A Delsarte–Yudin test of a cyclic code of length 70 and dimension 10 over GF(2) as a ground state of 1/(r² + 2) on S⁶⁹

N = 1024 classical particles lie on the unit sphere in ℝ⁷⁰, and r is the chord between two. The energy E sums 1/(r² + 2) over all 523776 pairs, and E₀ is its minimum. The candidate is the sequences of length 70 over GF(2) that obey the linear recurrence with characteristic polynomial z¹⁰ + z⁹ + z⁸ + z⁷ + z⁵ + z + 1, with each symbol replaced by ±1 and the whole vector normalized.

Bounds are rounded outwards (lower ones down, upper ones up). Unlike other decimals, differences from a bound (also as percentages) use its printed value, and shares of the slack are rounded so that they add up.

Words that differ in w places have the inner product 1 − (1/35)w. The code is linear, and listing it gives each word's partners as 14 at w = 20, 10 at w = 28, 385 at w = 32, 490 at w = 36, 49 at w = 40, 70 at w = 44, 5 at w = 56.

With t = x·y = 1 − r²/2, a pair has f(t) = 1/(4 − 2t). The zonal polynomials of S⁶⁹ are P₁ = t, P₂ = (70t² − 1)/69, P₃ = (24t³ − t)/23, P₄ = (1776t⁴ − 144t² + 1)/1633, … Decimals are calculated from unrounded values, and then rounded.
t | partners n | f | P₂ | P₃ | P₄
−3/5 | 5 | 5/26 | 121/345 | −573/2875 | 0.10982
−9/35 | 70 | 35/158 | 127/2415 | −6471/986125 | −0.00046335
−1/7 | 49 | 7/30 | 1/161 | 25/7889 | −2879/3920833
−1/35 | 490 | 35/142 | −11/805 | 1201/986125 | 0.00054111
3/35 | 385 | 35/134 | −17/2415 | −3027/986125 | 2.3212×10⁻⁵
1/5 | 10 | 5/18 | 3/115 | −1/2875 | −1199/1020625
3/7 | 14 | 7/22 | 83/483 | 501/7889 | 82753/3920833
So E/N = ½ Σ n f = 128.233937. The candidate's structure factors S_k = 1 + Σ n P_k are S₁ = 0, S₂ = 0, S₃ = 0, S₄ = 2.0385, so it's a 3-design. Any configuration's S_k are sums of squares, and for h = Σ c_k P_k,
2E/N = 1024c₀ − h(1) + Σ n (f − h) + Σ_(k≥1) c_k S_k.
A bound needs h ≤ f and c₁, c₂, … ≥ 0.

In an ideal 3-design, the 1023 partners would have Σt = −1, Σt² = 477/35, Σt³ = −1. Gauss quadrature puts them at the roots of 33355t² + 2415t − 442, that is at −0.1569, 0.0845, with weights 362.2, 660.8. Let h touch f nearby. The divided differences of f at −1/6, −1/6, 1/10, 1/10 are
order 0: 3/13, 3/13, 5/19, 5/19
order 1: 18/169, 30/247, 50/361
order 2: 180/3211, 300/4693
order 3: 1800/61009
Newton's products expand as
t + 1/6 = 1/6 + P₁
(t + 1/6)² = 53/1260 + (1/3) P₁ + (69/70) P₂
(t + 1/6)²(t − 1/10) = 1/1800 + (13/360) P₁ + (23/100) P₂ + (23/24) P₃
So h = 107148/427063 + (7703/61009) P₁ + (26496/427063) P₂ + (1725/61009) P₃. The slack f − h = (1800/61009)(t + 1/6)²(t − 1/10)²/(2 − t) is nonnegative on [−1, 1). Hence E₀/N ≥ (1024c₀ − h(1))/2 = (1024 × 107148/427063 − 28520/61009)/2, and
128.22453 ≤ E₀/N ≤ 128.23394.

These bounds differ by 0.00941, which is 9.1% of the 0.103 saved over random positions. Of the slack, 27.8% comes from t = −3/5, 5.1% from t = −9/35, 0.1% from t = −1/7, 11.9% from t = −1/35, 0.4% from t = 3/35, 1.2% from t = 1/5 and 53.5% from t = 3/7.

Lower degrees give 127.81 (degree 1, contacts at −0.001) and 128.09 (degree 2, contacts at −1, 0.012).